Building Bazley's bound for ¹A₁, ³A₁ and ³E in He₄⁶⁺ (tall pyramid, R = 1.25 bohr)

Two electrons move in the continuum around fixed nuclei: He(2), He(3) and He(4) form an equilateral triangle of side R, and He(1) is 3R/2 from each of them, where R = 1.25. In atomic units Ĥ = h₁ + h₂ + 1/r₁₂, with h = −∇²/2 − 2/r_He(1) − 2/r_He(2) − 2/r_He(3) − 2/r_He(4). Energies omit the nuclear repulsion, 3·4/1.25 + 3·4/1.875 = 16. The point group is C3v, with He(1) at (0, 0, 1.30), He(2) at (0.72, 0, −0.43), He(3) at (−0.36, 0.63, −0.43) and He(4) at (−0.36, −0.63, −0.43). In each of the sectors ¹A₁ (totally symmetric), ³A₁ and ³E (transforming like x), the levels are E₀ ≤ E₁ ≤ …, with each multiplet counted once. Which configurations carry the lower bound on E₀?

Bounds are rounded outwards (lower ones down, upper ones up). Gaps and percentages come from the printed numbers.

The states of h below −1.68 are counted by the eigenvalues above 1 of its Birman–Schwinger kernel. Expanding that in 2024 Sturmians, with a bound on the rest, shows that eigenvalue number 27 is at most 0.967, so there are only 26: 9×a₁ + 8×e + a₂. Gaussian orbitals |i⟩ approximate those, and 3×a₁ + 2×e more, marked °, allow for correlation. Bounds on their residuals prove h ≥ Σ eᵢ|i⟩⟨i| − 1.68(1 − P), where P projects on all 33. These are the main ones used below, with their radius about the centre of charge, their mean inverse distance from each kind of centre (which shows where they sit) and their e:

orbital | √⟨r²⟩ | ⟨1/r_He(1)⟩ | ⟨1/r_He(2)⟩ | e
1a₁ | 0.912 | 0.60 | 1.33 | −7.116
1e | 1.12 | 0.54 | 1.29 | −5.353
2a₁ | 1.34 | 1.89 | 0.65 | −5.244
3a₁ | 1.52 | 0.88 | 0.77 | −3.710
4a₁ | 1.8 | 0.54 | 0.69 | −3.271
2e | 1.7 | 0.67 | 0.70 | −3.216
3e | 1.8 | 0.55 | 0.68 | −2.990
5a₁ | 2.3 | 0.64 | 0.53 | −2.595
4e | 2.3 | 0.38 | 0.58 | −2.548
6a₁ | 2.3 | 0.69 | 0.55 | −2.276
7a₁ | 3.0 | 0.43 | 0.44 | −1.984
11a₁° | 2.3 | 0.53 | 0.80 | −0.982

Without repulsion a configuration has its bare energy, the sum of its e. A state with an electron outside P is only known to lie above −7.116 − 1.68 = −8.796, a ceiling on every bound from these orbitals. Bazley's projection restores part of the repulsion: by Cauchy–Schwarz, 1/r₁₂ is at least the operator that is (Q r₁₂ Q)⁻¹ on a set Q of configurations and 0 elsewhere, so that replacement lowers every level. A bound is set either by an eigenvalue of the matrix inside Q or by something left outside. Q starts from the lowest configuration. Each later step adds the lowest one outside if that holds the bound down, and otherwise the one that gains most at that step. The first few give a certificate: with their bare energies D on a diagonal and a rounded matrix M ≥ Q r₁₂ Q, completing squares in D + M⁻¹ − x leaves as many negative ones as there are eigenvalues below x. That is done with the exact M⁻¹ and shown rounded, without terms under 0.0005, and rounding M and x can leave it a little below the table's row for the same configurations. The conclusions use each table's last row, and not these short certificates.

¹A₁ has 12·13/2 (a₁⊗a₁) + 10·11/2 (e⊗e) + 1·2/2 (a₂⊗a₂) = 134 configurations. From above, 128 correlated Gaussians give −13.1336, which leaves 1.0984 to recover from bare (1a₁)².

added to Q | its bare energy | bound set by | E₀ ≥ | recovered
(1a₁)² | −7.116 − 7.116 = −14.232 | Q's matrix | −13.321 | 82.9%
(1e)² | −5.353 − 5.353 = −10.706 | Q's matrix | −13.276 | 87.0%
1a₁ 4a₁ | −7.116 − 3.271 = −10.387 | Q's matrix | −13.258 | 88.7%
1a₁ 2a₁ | −7.116 − 5.244 = −12.360 | Q's matrix | −13.252 | 89.2%
1e 4e | −5.353 − 2.548 = −7.901 | Q's matrix | −13.247 | 89.7%
1a₁ 3a₁ | −7.116 − 3.710 = −10.826 | Q's matrix | −13.243 | 90.0%
1a₁ 11a₁° | −7.116 − 0.982 = −8.098 | Q's matrix | −13.238 | 90.5%
all 134 |  | Q's matrix | −13.194 | 94.5%

For the first three, with x = −13.26:

rows of M | rows of M⁻¹, to four decimals | diagonal of D + M⁻¹ − x
1.098  −0.290  −0.244 | 0.9898  0.2103  0.1058 | 0.0178
−0.290  1.252  0.224 | 0.2103  0.8612  −0.0771 | 3.4152
−0.244  0.224  1.837 | 0.1058  −0.0771  0.5678 | 3.4408

The quadratic form is about 3.441(v₃ + 0.031v₁ − 0.022v₂)² + 3.414(v₂ + 0.062v₁)² + 0.0013v₁². Outside Q nothing is below 1a₁ 2a₁ at −12.360, so E₀ ≥ −13.26, against the table's −13.258.

³A₁ has 12·11/2 (a₁⊗a₁) + 10·9/2 (e⊗e) = 111 configurations. From above, 128 correlated Gaussians give −11.7456, which leaves 0.6144 to recover from bare 1a₁ 2a₁.

added to Q | its bare energy | bound set by | E₀ ≥ | recovered
1a₁ 2a₁ | −7.116 − 5.244 = −12.360 | Q's matrix | −11.802 | 90.8%
2a₁ 3a₁ | −5.244 − 3.710 = −8.954 | Q's matrix | −11.788 | 93.1%
1a₁ 5a₁ | −7.116 − 2.595 = −9.711 | Q's matrix | −11.781 | 94.2%
1a₁ 3a₁ | −7.116 − 3.710 = −10.826 | Q's matrix | −11.777 | 94.9%
1e 2e | −5.353 − 3.216 = −8.569 | Q's matrix | −11.775 | 95.2%
1e 3e | −5.353 − 2.990 = −8.343 | Q's matrix | −11.774 | 95.4%
2a₁ 7a₁ | −5.244 − 1.984 = −7.228 | Q's matrix | −11.773 | 95.5%
all 111 |  | Q's matrix | −11.762 | 97.3%

For the first three, with x = −11.782:

rows of M | rows of M⁻¹, to four decimals | diagonal of D + M⁻¹ − x
1.790  −0.330  −0.255 | 0.5828  0.0856  0.0586 | 0.0048
−0.330  2.162  0.122 | 0.0856  0.4765  −0.0154 | 3.3045
−0.255  0.122  2.356 | 0.0586  −0.0154  0.4316 | 2.5026

The quadratic form is about 3.304(v₂ + 0.026v₁ − 0.005v₃)² + 2.503(v₃ + 0.024v₁)² + 0.0012v₁². Outside Q nothing is below 1a₁ 3a₁ at −10.826, so E₀ ≥ −11.782, against the table's −11.781.

³E has 12·10 (a₁⊗e) + 10·9/2 (e⊗e) + 10·1 (e⊗a₂) = 175 configurations. From above, 128 correlated Gaussians give −11.6990, which leaves 0.7700 to recover from bare 1a₁ 1e.

added to Q | its bare energy | bound set by | E₀ ≥ | recovered
1a₁ 1e | −7.116 − 5.353 = −12.469 | Q's matrix | −11.782 | 89.2%
1e 4a₁ | −5.353 − 3.271 = −8.624 | Q's matrix | −11.768 | 91.0%
1a₁ 4e | −7.116 − 2.548 = −9.664 | Q's matrix | −11.762 | 91.8%
1e 3e | −5.353 − 2.990 = −8.343 | Q's matrix | −11.759 | 92.2%
1e 2e | −5.353 − 3.216 = −8.569 | Q's matrix | −11.757 | 92.5%
1e 11a₁° | −5.353 − 0.982 = −6.335 | Q's matrix | −11.754 | 92.9%
1e 6a₁ | −5.353 − 2.276 = −7.629 | Q's matrix | −11.752 | 93.1%
all 175 |  | Q's matrix | −11.730 | 96.0%

For the first three, with x = −11.763:

rows of M | rows of M⁻¹, to four decimals | diagonal of D + M⁻¹ − x
1.454  −0.260  −0.190 | 0.7100  0.0862  0.0524 | 0.0040
−0.260  2.030  0.183 | 0.0862  0.5067  −0.0336 | 3.6457
−0.190  0.183  2.273 | 0.0524  −0.0336  0.4470 | 2.5460

The quadratic form is about 3.646(v₂ + 0.024v₁ − 0.009v₃)² + 2.546(v₃ + 0.021v₁)² + 0.0009v₁². Outside Q nothing is below 1e 2a₁ at −10.597, so E₀ ≥ −11.763, against the table's −11.762.

Taking out of the full Q every configuration with an orbital of one symmetry lowers the bounds by:

orbitals | ¹A₁ | ³A₁ | ³E
a₁ | 1.038 (to bare (1a₁)²) | 0.598 (to bare 1a₁ 2a₁) | 0.739 (to bare 1a₁ 1e)
e | 0.054 | 0.006 | 0.739 (to bare 1a₁ 1e)
a₂ | under 0.001 | unused | under 0.001

The full bounds took 29 s. In the vector that attains each (uncertified), the slack comes from the projected repulsion and from replacing h by e. Those two parts reach from the unrounded bound up to that vector's own true energy, and so need not add up to the gap to the Gaussians' upper bound. That gap is also given relative to the ionization energy (the ion's ground energy, from a separate trial function, less this level's upper bound: −7.112 + 13.133 = 6.021 for ¹A₁, −7.112 + 11.745 = 4.633 for ³A₁, −7.112 + 11.699 = 4.587 for ³E).

sector | leading weights | true − projected repulsion | ⟨h₁ + h₂⟩ − bare | gap
¹A₁ | (1a₁)² 0.987, (1e)² 0.0054, 1a₁ 2a₁ 0.0034 | 1.0572 − 0.9939 = 0.0633 | 0.0087 | 0.0604 (1.0%)
³A₁ | 1a₁ 2a₁ 0.995, 1a₁ 3a₁ 0.0019, 2a₁ 3a₁ 0.00099 | 0.5984 − 0.5882 = 0.0102 | 0.0068 | 0.0164 (0.35%)
³E | 1a₁ 1e 0.996, 1e 4a₁ 0.00089, 1a₁ 4e 0.00052 | 0.7526 − 0.7284 = 0.0242 | 0.0098 | 0.0310 (0.68%)